Anticommuting sets for a Kitaev–Γ model on an infinite comb

Each site has a spin ½ with Pauli matrices X, Y, Z, and a string is a product of these. H is the sum of h over all shifts of the site numbers by multiples of 2. Enclose the ground-state energy per cell, e₀, for
  (a) h = −2Z₁Z₂ − 2X₁X₃ + 2X₁Y₂ + 2Y₁X₂ + Y₁Z₃ + Z₁Y₃
  (b) h = −4X₁X₂ − 2Z₁Z₃ + Y₁Z₂ + Z₁Y₂ − X₁Y₃ − Y₁X₃
  (c) h = −2X₁X₂ − 3Z₁Z₃ − Y₁Z₂ − Z₁Y₂ + X₁Y₃ + Y₁X₃

Bounds are rounded outwards (lower ones down, upper ones up). Percentages come from the rounded numbers as printed.

(a) Giving each term its own lowest eigenvalue, e₀ ≥ −10. After averaging the state over shifts, a string and its shifts have the same mean. These terms anticommute:
  Z₁Z₂ with X₁X₃, Y₁Z₃
  X₁X₃ with Y₁X₂, Z₃Z₄, Y₃X₄, Y₃Z₅, Z₃Y₅
  X₁Y₂ with Y₁Z₃, Z₁Y₃
  Y₁X₂ with Z₁Y₃
  Y₁Z₃ with X₃X₅, X₃Y₄, Y₃X₄, Y₃Z₅
  Z₁Y₃ with Z₃Z₄, X₃X₅, X₃Y₄, Z₃Y₅
A sum Σ aP of mutually anticommuting strings squares to Σ a², so it is at least −√(Σ a²). Splitting the terms into such groups,
  2X₁Y₂ + Y₁Z₃ ≥ −√(4 + 1) = −√5
  Z₁Y₃ − 2Z₃Z₄ − 2X₃X₅ ≥ −√(1 + 4 + 4) = −3
  2Y₁X₂ ≥ −2
and e₀ ≥ −5 − √5 ≥ −7.2361.

Putting a = ⟨P⟩ gives Σ⟨P⟩² ≤ 1 on any such set. These inequalities can be added with weights, even where the sets overlap. The weighted sets
  2 × {Y₁Z₃, X₃X₅, Y₃X₄}
  2 × {Z₁Y₃, Z₃Z₄, X₃X₅}
  1 × {Y₁Z₃, X₃Y₄, Y₃Z₅}
  1 × {Z₁Y₃, X₃Y₄, Z₃Y₅}
add up to 2⟨Z₁Z₂⟩² + 4⟨X₁X₃⟩² + 2⟨X₁Y₂⟩² + 2⟨Y₁X₂⟩² + 4⟨Y₁Z₃⟩² + 4⟨Z₁Y₃⟩² ≤ 6. By Cauchy–Schwarz, with each squared coupling divided by its coefficient in that sum,
  ⟨h⟩² ≤ 6·(4/2 + 4/4 + 4/2 + 4/2 + 1/4 + 1/4) = 45,
so e₀ ≥ −3√5 ≥ −6.7083.

For an upper bound, take the uniform mixture with Y₁X₂ = −1, Z₁Z₂ = 1, repeated every two sites. Only products of the fixed strings have nonzero means, so ⟨X₁X₃⟩ = ⟨Y₁Z₃⟩ = ⟨Z₁Y₃⟩ = 0, ⟨X₁Y₂⟩ = −1. This gives ⟨h⟩ = −2 + 2·(−1) + 2·(−1) = −6.

Hence −6.7083 ≤ e₀ ≤ −6, a gap of 12% of the trial energy's depth below the spectrum's mean (at 0). A ring of 12 sites gives −6.418 (uncertified).

(b) Term by term, e₀ ≥ −10. These terms anticommute:
  X₁X₂ with Z₁Z₃, Y₁X₃
  Z₁Z₃ with Y₁Z₂, X₃X₄, Y₃Z₄, X₃Y₅, Y₃X₅
  Y₁Z₂ with X₁Y₃
  Z₁Y₂ with X₁Y₃, Y₁X₃
  X₁Y₃ with X₃X₄, Z₃Z₅, Z₃Y₄, X₃Y₅
  Y₁X₃ with Z₃Z₅, Y₃Z₄, Z₃Y₄, Y₃X₅
Grouping the terms,
  Z₁Y₂ − Y₁X₃ ≥ −√(1 + 1) = −√2
  −X₁Y₃ − 4X₃X₄ − 2Z₃Z₅ ≥ −√(1 + 16 + 4) = −√21
  Y₁Z₂ ≥ −1
and e₀ ≥ −1 − √2 − √21 ≥ −6.9968.

The weighted sets
  2 × {Y₁X₃, Z₃Y₄, Y₃X₅}
  3 × {Z₁Z₃, X₃X₄, Y₃X₅}
  5 × {X₁Y₃, X₃X₄, Z₃Z₅}
  2 × {Z₁Z₃, Y₃Z₄, X₃Y₅}
add up to 8⟨X₁X₂⟩² + 10⟨Z₁Z₃⟩² + 2⟨Y₁Z₂⟩² + 2⟨Z₁Y₂⟩² + 7⟨X₁Y₃⟩² + 7⟨Y₁X₃⟩² ≤ 12. By Cauchy–Schwarz,
  ⟨h⟩² ≤ 12·(16/8 + 4/10 + 1/2 + 1/2 + 1/7 + 1/7) = 1548/35,
so e₀ ≥ −6.6505.

For an upper bound, take the uniform mixture with X₁X₂ = 1, Z₁Y₂ = −1, repeated every two sites. Then ⟨Z₁Z₃⟩ = ⟨X₁Y₃⟩ = ⟨Y₁X₃⟩ = 0, ⟨Y₁Z₂⟩ = −1. This gives ⟨h⟩ = −4 − 1 − 1 = −6.

Hence −6.6505 ≤ e₀ ≤ −6, a gap of 11% of the trial energy's depth below the spectrum's mean (at 0). A ring of 12 sites gives −6.388.

(c) Term by term, e₀ ≥ −9. Grouping the terms,
  −Z₁Y₂ + Y₁X₃ ≥ −√(1 + 1) = −√2
  X₁Y₃ − 2X₃X₄ − 3Z₃Z₅ ≥ −√(1 + 4 + 9) = −√14
  −Y₁Z₂ ≥ −1
and e₀ ≥ −1 − √2 − √14 ≥ −6.1559.

The weighted sets
  3 × {Y₁X₃, Z₃Y₄, Y₃X₅}
  3 × {Z₁Z₃, X₃X₄, Y₃X₅}
  5 × {X₁Y₃, X₃X₄, Z₃Z₅}
  4 × {Z₁Z₃, Y₃Z₄, X₃Y₅}
add up to 8⟨X₁X₂⟩² + 12⟨Z₁Z₃⟩² + 4⟨Y₁Z₂⟩² + 3⟨Z₁Y₂⟩² + 9⟨X₁Y₃⟩² + 9⟨Y₁X₃⟩² ≤ 15. By Cauchy–Schwarz,
  ⟨h⟩² ≤ 15·(4/8 + 9/12 + 1/4 + 1/3 + 1/9 + 1/9) = 185/6,
so e₀ ≥ −5.5528.

For an upper bound, take the state (unnormalized, with Z = 1 on ↑), repeated every two sites:
  4|↑↑⟩ + 4i|↑↓⟩ + i|↓↑⟩ + |↓↓⟩ on sites 1 and 2, with ⟨X₁⟩ = ⟨Y₁⟩ = 0, ⟨Z₁⟩ = 15/17, ⟨X₁X₂⟩ = ⟨Y₁Z₂⟩ = 8/17, ⟨Z₁Y₂⟩ = 1
A term's mean is the product of its parts' means in the blocks. This gives ⟨h⟩ = −2·(8/17) − 3·(15/17)·(15/17) − 8/17 − 1 = −1372/289 ≤ −4.7474.

Hence −5.5528 ≤ e₀ ≤ −4.7474, a gap of 17% of the trial energy's depth below the spectrum's mean (at 0). A ring of 12 sites gives −5.107.